Power iteration with two-sided bounds for atoms coupled to cavities on a square pyramid

The bonds ⟨ij⟩ are 1–2, 1–4, 1–5, 2–3, 2–5, 3–4, 3–5, 4–5. N bosonic excitations hop by −Σ t(bᵢ†bⱼ + bⱼ†bᵢ). On sites 1, 2, 3 and 4 a two-level atom holds at most one, at energy δ, and elsewhere a cavity holds any number, at energy 0. Enclose the lowest eigenvalue E₀ for
  (a) N = 4; t = 1; δ = −1
  (b) N = 4; t = 2 on 1–2, 1–4, 2–3, 3–4 and 1 elsewhere; δ = −4
  (c) N = 4; t = 2; δ = −1

Bounds are rounded outwards (lower ones down, upper ones up). Percentages come from the rounded numbers as printed.

(a) Use the symmetric wavefunction ψ of the N positions, labelled by the sites' occupations. A hop from a site with n bosons then carries a factor n. No off-diagonal element is positive, so by Perron–Frobenius some ground state is nonnegative and has every symmetry. Up to the site permutations (1 2 3 4) and (1 3), the amplitudes (with their weights) are ψ₁ on 11110 (24), ψ₂ on 11101 (96), ψ₃ on 11002 (48), ψ₄ on 10102 (24), ψ₅ on 10003 (16), ψ₆ on 00004 (1). The weight w counts the configurations that share an amplitude, times N!/Π nᵢ!. H is symmetric for the squared norm Σ wψ², and ⟨H⟩ = Σ wψ(Hψ)/Σ wψ². On the amplitudes, H acts as
  (Hψ)₁ = −4ψ₁ − 4ψ₂
  (Hψ)₂ = −ψ₁ − 5ψ₂ − 2ψ₃ − ψ₄
  (Hψ)₃ = −4ψ₂ − 2ψ₃ − 2ψ₄ − 2ψ₅
  (Hψ)₄ = −4ψ₂ − 4ψ₃ − 2ψ₄ − 2ψ₅
  (Hψ)₅ = −6ψ₃ − 3ψ₄ − 3ψ₅ − ψ₆
  (Hψ)₆ = −16ψ₅

For any positive ψ, E₀ lies between the least and the greatest ratio Hψ/ψ (Collatz–Wielandt), taken entry by entry. A well-chosen constant minus H amplifies the ground state. Apply −3 − H repeatedly, removing common factors. Each row gives valid bounds, rounded outwards, with the first entry that sets each, and the best are kept:
ψ | Hψ | least ratio | greatest ratio
(1, 1, 1, 1, 1, 1) | (−8, −9, −10, −12, −13, −16) | −16.0000 (ψ₆) | −8.0000 (ψ₁)
(5, 6, 7, 9, 10, 13) | (−44, −58, −76, −90, −112, −160) | −12.3077 (ψ₆) | −8.8000 (ψ₁)
(29, 40, 55, 63, 82, 121) | (−276, −402, −560, −670, −886, −1312) | −10.8430 (ψ₆) | −9.5172 (ψ₁)
(189, 282, 395, 481, 640, 949) | (−1884, −2870, −4160, −4950, −6682, −10240) | −10.7904 (ψ₆) | −9.9682 (ψ₁)
The last ψ has ⟨H⟩ = −300400304/28987673 ≤ −10.3630.

Hence −10.7904 ≤ E₀ ≤ −10.3630, a gap of 6.7% of the trial energy's depth below the best unsymmetrized configuration (at −4). Numerically (uncertified) E₀ ≈ −10.3685, so the lower bound has 99% of the slack.

(b) Now
  (Hψ)₁ = −16ψ₁ − 4ψ₂
  (Hψ)₂ = −ψ₁ − 16ψ₂ − 2ψ₃ − ψ₄
  (Hψ)₃ = −4ψ₂ − 8ψ₃ − 4ψ₄ − 2ψ₅
  (Hψ)₄ = −4ψ₂ − 8ψ₃ − 8ψ₄ − 2ψ₅
  (Hψ)₅ = −6ψ₃ − 3ψ₄ − 8ψ₅ − ψ₆
  (Hψ)₆ = −16ψ₅

Apply −6 − H repeatedly:
ψ | Hψ | least ratio | greatest ratio
(1, 1, 1, 1, 1, 1) | (−20, −20, −18, −22, −18, −16) | −22.0000 (ψ₄) | −16.0000 (ψ₆)
(7, 7, 6, 8, 6, 5) | (−140, −139, −120, −152, −113, −96) | −20.0000 (ψ₁) | −18.8333 (ψ₅)
(98, 97, 84, 104, 77, 66) | (−1956, −1922, −1630, −2046, −1498, −1232) | −19.9592 (ψ₁) | −18.6666 (ψ₆)
(684, 670, 563, 711, 518, 418) | (−13624, −13241, −11064, −13908, −10073, −8288) | −19.9182 (ψ₁) | −19.4459 (ψ₅)
The last ψ has ⟨H⟩ = −1698581760/86137868 ≤ −19.7193.

Hence −19.9182 ≤ E₀ ≤ −19.7193, a gap of 5.3% of the trial energy's depth below the best unsymmetrized configuration (at −16). Numerically E₀ ≈ −19.7227, so the lower bound has 98% of the slack.

(c) Now
  (Hψ)₁ = −4ψ₁ − 8ψ₂
  (Hψ)₂ = −2ψ₁ − 7ψ₂ − 4ψ₃ − 2ψ₄
  (Hψ)₃ = −8ψ₂ − 2ψ₃ − 4ψ₄ − 4ψ₅
  (Hψ)₄ = −8ψ₂ − 8ψ₃ − 2ψ₄ − 4ψ₅
  (Hψ)₅ = −12ψ₃ − 6ψ₄ − 5ψ₅ − 2ψ₆
  (Hψ)₆ = −32ψ₅

Apply −5 − H repeatedly:
ψ | Hψ | least ratio | greatest ratio
(1, 1, 1, 1, 1, 1) | (−12, −15, −18, −22, −25, −32) | −32.0000 (ψ₆) | −12.0000 (ψ₁)
(7, 10, 13, 17, 20, 27) | (−108, −170, −254, −298, −412, −640) | −23.7038 (ψ₆) | −15.4285 (ψ₁)
(73, 120, 189, 213, 312, 505) | (−1252, −2168, −3438, −4146, −6116, −9984) | −19.7703 (ψ₆) | −17.1506 (ψ₁)
The last ψ has ⟨H⟩ = −115125744/6126289 ≤ −18.7920.

Hence −19.7703 ≤ E₀ ≤ −18.7920, a gap of 6.6% of the trial energy's depth below the best unsymmetrized configuration (at −4). Numerically E₀ ≈ −18.8438, so the lower bound has 95% of the slack.